Temple and Schur bounds for Cr₄Gd as a cubane with a dangling site

Sites 1, 2, 3, 4 are Cr³⁺ (s = 3/2); site 5 is Gd³⁺ (s = 7/2). H = Σ J Sᵢ·Sⱼ over 7 bonds (model values, cm⁻¹):
J = 7 on 2–3
J = 6 on 1–2, 1–3, 2–4, 3–4
J = 4 on 1–4
J = 1 on 4–5
Bound E(S), the lowest energy of total spin S, and find the ground state's spin.

Bounds are rounded outwards (lower ones down, upper ones up), and the squared elements w and the terms of Schur's sum are rounded up. Errors and differences come from the printed numbers.

With S(…) summing spins, H is H₀ = 4 S₁·S₄ + 7 S₂·S₃ + 6 S(1,4)·S(2,3) plus V = S₄·S₅. If S(1,4), S(2,3) and S(1,2,3,4) have spins a, b and c, H₀ has Kambe's levels ε = −a(a+1) + 0.5 b(b+1) + 3 c(c+1) − 41.25. Also S₄·S₅ ≥ −(3/2)×(7/2 + 1) = −6.75.

By Weyl, a sector's nth level is at least its nth ε − 6.75; ρ is this bound for n = 2. Its first Kambe state has ⟨H⟩ = η ≥ E, where each bond of V adds J × projection factors × the dot product of the groups it joins. V's squared elements w to other states follow from 6j symbols, and only nonzero ones are listed. Temple gives E ≥ η − Σw/(ρ − η) if η < ρ. The Schur complement gives E ≥ L if L < ρ and Σ w/(ε − 6.75 − L) ≤ η − L.

S = 5/2, 40 multiplets: (a, b, c) = (3, 2, 1) at ε = −44.25, (3, 3, 1) at −41.25, (2, 1, 1) at −40.25, (2, 2, 1) at −38.25, …
  η = −44.25 + 1×(−9/2) = −48.75, and ρ = −48.
  To (2, 2, 1) at −38.25: w = 567/160 < 3.544
  To (3, 2, 2) at −32.25: w = 27/8 = 3.375
  To (2, 2, 2) at −26.25: w = 27/160 < 0.1688
  Temple: E ≥ −48.75 − 7.0878/0.75 ≥ −58.201, worse than Weyl's −51.
  Schur: L = −49.81 works, as 3.544/4.81 + 3.375/10.81 + 0.1688/16.81 ≤ 0.7368 + 0.3123 + 0.0101 = 1.0592 ≤ 1.06.

S = 7/2, 44 multiplets: (a, b, c) = (3, 3, 0) at ε = −47.25, (2, 2, 0) at −44.25, (3, 2, 1) at −44.25, (1, 1, 0) at −42.25, …
  η = −47.25 + 0 = −47.25, and ρ = −51.
  To (3, 3, 1) at −41.25: w = 63/4 = 15.75
  To (2, 3, 1) at −35.25: w = 63/16 = 3.9375
  Temple fails, as η ≥ ρ.
  Schur: L = −51.799 works, as 15.75/3.799 + 3.9375/9.799 ≤ 4.1459 + 0.4019 = 4.5478 ≤ 4.549.

S = 9/2, 40 multiplets: (a, b, c) = (3, 2, 1) at ε = −44.25, (3, 3, 1) at −41.25, (2, 1, 1) at −40.25, (2, 2, 1) at −38.25, …
  η = −44.25 + 1×(7/2) = −40.75, and ρ = −48.
  To (2, 2, 1) at −38.25: w = 343/160 < 2.144
  To (3, 2, 2) at −32.25: w = 231/40 = 5.775
  To (2, 2, 2) at −26.25: w = 231/800 < 0.2888
  Temple fails, as η ≥ ρ.
  Schur: L = −48.001 works, as 2.144/3.001 + 5.775/9.001 + 0.2888/15.001 ≤ 0.7145 + 0.6416 + 0.0193 = 1.3754 ≤ 7.251. Only L < ρ stops L from rising, although V doesn't couple the first state to the second.

Diagonalization certifies −49.3374 ≤ E(5/2) ≤ −49.3373. Errors from that upper end, relative to η − E ≈ −48.75 + 49.3373 = 0.5873, with Schur and Ritz keeping the lowest Kambe states exactly:
  Weyl: ≥ −51 (283%)
  Temple: ≥ −58.201 (1509%)
  1 to 3 states: ≥ −49.81 (80%), ≤ −48.75 (100%)
  5 states: ≥ −49.407 (12%), ≤ −49.113 (38%)
  10 states: ≥ −49.386 (8.3%), ≤ −49.135 (34%)
  16 states: ≥ −49.3385 (0.20%), ≤ −49.3325 (0.82%)
Second-order perturbation theory, −48.75 − 3.544/6 − 3.375/12 − 0.1688/18 ≈ −49.631, is too low by 50% of η − E.

For other spins Weyl gives E(3/2) ≥ −41 from (3, 1, 2), E(11/2) ≥ −41 from (3, 1, 2), E(1/2) ≥ −24 from (3, 0, 3), and no less for the rest. That leaves S = 5/2 and 7/2 open. With every sector diagonalized, E(7/2) ≤ −49.6775 and any other spin has E ≥ −49.3374, so 7/2 is lowest, by at least 0.3401 cm⁻¹.